Two proposed lower bounds for LiH³⁺ at R = 0.83

In atomic units and in the continuum, h = −∇²/2 − 3/r₁ − 1/r₂, with the centres fixed 0.83 apart. E is its lowest level.
Test these claims.
(a) Each centre binds the electron by at most its own 1s energy, so E ≥ −9/2 − 1/2.
(b) Give the centres 1/2 and 1/2 of the kinetic energy: E ≥ −(9/2)/(1/2) − (1/2)/(1/2).

Final and intermediate bounds are rounded outwards (lower ones down, upper ones up), with their coefficients and those of P rounded in the safe direction. Gaps come from the printed bounds.

1. A bound that holds. Put ξ = (r₁ + r₂)/0.83, η = (r₂ − r₁)/0.83, x = (1 − η)/2 and ψ = (ξ + c)^σ·e^(βη − pξ)P(x), with σ = 3.32/(2p) − 1. Then hψ/ψ + 2p²/0.83² = (GP/P − f)/(2r₁r₂), where y = 1/(ξ + c),
f = σ[2pc + σ + 1 − 2(p(c² − 1) + cσ)y + (σ − 1)(c² − 1)y²] and GP = x(1 − x)(4(p² − β²)P + 4βP′ − P″) + (1 − 2x)((2β − 1.66)P − P′).
By Barta's inequality, P > 0 and GP ≥ P·max f prove that h is at least −2p²/R², with R the distance between the centres. P comes from the power series, and a polynomial is nonnegative on [0, 1] if its coefficients' running sums are.
At p = 1.41, σ = 3.32/2.82 − 1 ≈ 0.17730, and c = 0.9 gives f ≤ 0.659 + 0.039y + 0.028y² ≤ 0.688 for 0 < y ≤ 1/1.9.
With β = 0.7, P = 1 − 0.95x + 0.71x² − 0.22x³ + 0.13x⁴ has GP − 0.688P = 0.002 + 0.013x + 0.02374x² − 0.018856x³ + 0.093428x⁴ + 0.70894x⁵ − 0.779012x⁶, with running sums 0.002, 0.015, 0.03874, 0.019884, 0.113312, 0.822252, 0.04324.
So E ≥ −2·1.41²/0.83² ≥ −5.772.

2. A trial state. Take e^(−1.34ξ)Y with Y = 1 + η + 0.7η² + 0.3η³. The volume element is (ξ² − η²)dξ dη. So for charges Z₁ and Z₂ and a decay rate w in ξ, ⟨h⟩ = 2⟨w²(ξ² − 1) + (1 − η²)Y′²/Y² − R(Z₁ + Z₂)ξ − R(Z₁ − Z₂)η⟩/(R²⟨ξ² − η²⟩), with separate averages over ξ and η. The weight e^(−2.68ξ) on ξ > 1 gives ⟨ξ⟩ = 92/67 and ⟨ξ²⟩ = 9089/4489. Also
Y² = 1 + 2η + 2.4η² + 2η³ + 1.09η⁴ + 0.42η⁵ + 0.09η⁶ and (1 − η²)Y′² = 1 + 2.8η + 2.76η² − 0.28η³ − 2.95η⁴ − 2.52η⁵ − 0.81η⁶.
The weight Y² has mean 1777/875 on |η| < 1, and gives ⟨η⟩ = 5915/10662, ⟨η²⟩ = 2570/5331 and ⟨(1 − η²)Y′²/Y²⟩ = 2125/3554. So
⟨h⟩ ≈ 2(1.34²·1.0247 + 0.59792 − 3.32·1.3731 − 1.66·0.55477)/(0.83²(2.0247 − 0.48209)), and ⟨h⟩ ≤ −5.724.

3. The claims.
(a) comes to −5, and is false: the trial state lies at least 0.724 below it. Each 1s energy uses the whole kinetic energy, and h has it only once.
(b) comes to −10, and is sound. The best share for the first is 3/4, which gives −8.

Result: −5.772 ≤ E ≤ −5.724. Relative to the trial state's total binding, 5.724, the gaps are 0.84% (local energy) and 74.7% (claim (b)).